A moment hierarchy for spins 1/2 on a polyhedron of 24 triangles and 6 quadrilaterals

All 20 sites have spin s = 1/2. H = Σ J Sᵢ·Sⱼ over 48 bonds:
J = 1 on the path 1–2–…–20, 1–13, 1–20, 2–4, 2–9, 2–10, 2–11, 3–6, 3–9, 4–6, 4–20, 5–19, 5–20, 6–9, 6–19, 7–17, 8–10, 8–11, 8–12, 8–14, 11–13, 12–14, 13–15, 13–16, 14–17, 15–17, 16–18, 16–20, 17–19, 18–20
It has 1,048,576 states and 12 site symmetries. Enclose its ground-state energy E₀.

Bounds are rounded outwards (lower ones down, upper ones up). Gaps and percentages come from the printed bounds.

Luttinger–Tisza. As a matrix, J + diag(μ) ⪰ 0 for μ = 3.01 on {1,4,7,9,11,14,16,19}, 4.01 on {2,6,8,13,17,20} and 1.34 on {3,5,10,12,15,18}. Then H + ½Σ μSᵢ² is a sum of squares, and E₀ ≥ −½Σ μ s(s+1) = −½(8×3.01×0.75 + 6×4.01×0.75 + 6×1.34×0.75) ≥ −21.068. With s² instead, unentangled states have ⟨H⟩ ≥ −7.023.

Or split H into solvable pieces and their symmetry images, and add up the minima. S(A) sums the spins on the sites A:
  (1/3) S₂·S(1,4,9,11) ≥ −(1/3)×(1/2)×(2 + 1) = −1/2 [6 images]
  (2/3) S₁·S(2,13,20) ≥ −(2/3)×(1/2)×(3/2 + 1) = −5/6; likewise S₇·S(6,8,17)
  (1/3) S(2,3,4)² ≥ (1/3)×(1/2)×(3/2) = 1/4 [12 images]
  (1/6) S(2,3,9)² ≥ (1/6)×(1/2)×(3/2) = 1/8 [12 images]
Pairs in several pieces get their full J: 2/3 + 1/3 = 1 on 1–2, 2–3, 2–4, 3–4; 3×1/3 = 1 on 2–9 (and pairs equivalent by symmetry). Subtract the squares' s(s+1) terms, 18×(3/4) = 27/2. So E₀ ≥ −6×1/2 − 2×5/6 + 12×1/4 + 12×1/8 − 27/2 = −41/3. Luttinger–Tisza's optimum would make (2/3) S₁·S(2,13,20) ≈ −1.50, below its minimum.

Singlets on 1–2, 3–6, 4–20, 5–19, 7–17, 8–14, 9–10, 11–12, 13–15, 16–18 give E₀ ≤ −10×0.75 = −7.5.

Matrix-product states of spin 1 keeping 10, 30, 100 and 300 multiplets (5 s) certify E₀ ≤ −10.194, −10.467, −10.546 and −10.549. From below, minimize ⟨H⟩ over moments that obey ⟨O†O⟩ ≥ 0 for O in a growing span of operators, and two commutator conditions that any ground state meets. Quadratics are Sᵢ·Sⱼ, Sᵢ×Sⱼ and the symmetric traceless tensors SᵢᵃSⱼᵇ. Gaps are relative to the best trial energy, −10.549:
  the identity and the 20 spins, which is Luttinger–Tisza with the best μ (25 moments, <0.1 s): E₀ ≥ −21.001, gap 99.1%
  + quadratics on the 48 bonds (281 moments, 0.2 s): E₀ ≥ −11.733, gap 11%
  + quadratics on 126 pairs within distance 2 (1183 moments, 2 s): E₀ ≥ −11.325, gap 7.4%
  + quadratics on all 190 pairs (1330 moments, 6 s): E₀ ≥ −11.183, gap 6.0%
  + ⟨[H, Sᵢ·Sⱼ×Sₖ]⟩ = 0 (1330 moments, 5 s): E₀ ≥ −11.143, gap 5.6%
  + ⟨[O†, [H, O]]⟩ ≥ 0 (1330 moments, 21 s): E₀ ≥ −11.080, gap 5.0%
So −0.5540 ≤ E₀/20 ≤ −0.5274. Entanglement gains at least −7.023 + 10.549 = 3.526, and the enclosure's width, 0.531, is 15% of that.

The quadratics gain 9.818 in reaching −11.183. That bound falls to −11.347 (2% of the gain lost) without Sᵢ·Sⱼ, falls to −11.332 (2% of the gain lost) without Sᵢ×Sⱼ and falls to −11.195 (under 1% of the gain lost) without the tensors.

Uncertified mean ⟨Sᵢ·Sⱼ⟩ in the last relaxation (trial state in brackets), for 73 of the 190 pairs:
  distance 1: −0.377 (−0.363) on 6 pairs like 1–2, −0.114 (−0.111) on 12 pairs like 2–3, −0.231 (−0.228) on 12 pairs like 2–4, −0.198 (−0.233) on 6 pairs like 2–9, −0.291 (−0.242) on 12 pairs like 3–4
  distance 2: 0.035 (0.047) on 12 pairs like 1–3, 0.138 (0.142) on 6 pairs like 1–4
  distance 3: −0.159 (−0.175) on 6 pairs like 1–6
  distance 4: 0.140 (0.163) on 1–7
The pieces' gap of 30% arises as the trial state's unrounded correlations give (1/3) S₂·S(1,4,9,11) ≈ −0.35 against −0.5, (2/3) S₁·S(2,13,20) ≈ −0.73 against −5/6, (1/3) S(2,3,4)² ≈ 0.36 against 0.25 and (1/6) S(2,3,9)² ≈ 0.18 against 0.125.

With ⟨H⟩ at most the trial energy, quadratics and commutators certify that in any ground state ⟨Sᵢ·Sⱼ⟩, averaged over the 12 pairs like 2–3, is in [−0.28, 0.068], which leaves its sign open. Likewise S(S+1) ≤ 7.5, so the total spin is at most 2.